Proving the ground-state spin of a linear trimer of e_g ions with four electrons as Hund's coupling varies

The cluster has six orbitals and four electrons, with model parameters in eV:
- ions A and C: orbitals z² and x²−y² at ε = 0; U = 5, J = 0.8
- ion B: orbitals z² and x²−y² at ε = −0.5; U = 5, J = 0.8
Each atom has Σ εᵢnᵢ + U Σ nᵢ↑nᵢ↓, plus Kanamori's (U − 5J/2)nᵢnⱼ − 2J Sᵢ·Sⱼ + J(c†ᵢ↑c†ᵢ↓cⱼ↓cⱼ↑ + h.c.) for each pair of its orbitals. The hopping −t Σσ (c†ᵢσ cⱼσ + h.c.) has t = 1.4 for A(z²)–B(z²) and B(z²)–C(z²).

Let H(λ) be this Hamiltonian with J multiplied by λ. E(S) is the finite model's lowest energy with four electrons and total spin S. Which spin is lowest at each point of 0.8 ≤ λ ≤ 1.2?

Lower bounds are rounded down, intervals where the spin is proved are rounded inwards, and those that contain a crossing outwards. Percentages come from the printed intervals.

Values on a grid prove nothing in between, but each E is a minimum of functions linear in λ, and so is concave. It therefore lies above the chord through any two lower bounds, between their points, and below the straight line ⟨H(λ)⟩ of any one trial state, whose slope is that state's energy of the J terms per unit λ. The lower bounds below come from verified Cholesky factorizations (the numbers of multiplets are 105 for S = 0 and 105 for S = 1; 0.1 s in all), and the lines from the lowest state at each point, rounded upwards.

λ | E(0) ≥ | line above E(0) | E(1) ≥ | line above E(1) | other spins ≥
0.8 | −0.0984 | 1.3479 − 1.8077λ | −0.0790 | 1.3255 − 1.7554λ | 0.3343
1 | −0.4756 | 1.4876 − 1.9631λ | −0.4566 | 1.8307 − 2.2871λ | −0.1457
1.06 | −0.5947 | 1.535 − 2.0091λ | −0.5946 | 1.8574 − 2.313λ | −0.2897
1.2 | −0.8835 | 1.6557 − 2.1159λ | −0.9226 | 1.9245 − 2.3724λ | −0.6257

The lines above E(0) from λ = 0.8 and 1 meet at λ ≈ 0.899, at a height of −0.2772. The nearest rival chord, under E(1), is at −0.2659 there and clears both ends too, so S = 0 on that whole interval. Between λ = 1 and 1.06, the chord under E(1) minus the line 1.4876 − 1.9631λ above E(0) goes from 0.0189 to −0.001314, which gives S = 0 from 1 up to 1.056. Between λ = 1.2 and 1.06, the chord under E(0) minus the line 1.9245 − 2.3724λ above E(1) goes from 0.03888 to −0.004456, which gives S = 1 from 1.2 down to 1.075. The points were chosen one at a time, each near the middle of a long stretch that was still open. Using every interval's chords and the lines from its two ends, they decide this much:

point added | proved | share of the range left open
0.8 and 1.2 | S = 0 on (0.8, 0.863); S = 1 on (1.106, 1.2) | 61%
1 | S = 0 on (0.8, 1.051); S = 1 on (1.078, 1.2) | 6.8%
1.06 | S = 0 on (0.8, 1.0601); S = 1 on (1.0613, 1.2) | 0.30%

The singlet and the triplet cross somewhere in 1.0601 ≤ λ ≤ 1.0613. At λ = 1.06 their lines' slopes are −2.0091 and −2.313, so raising λ favours the triplet.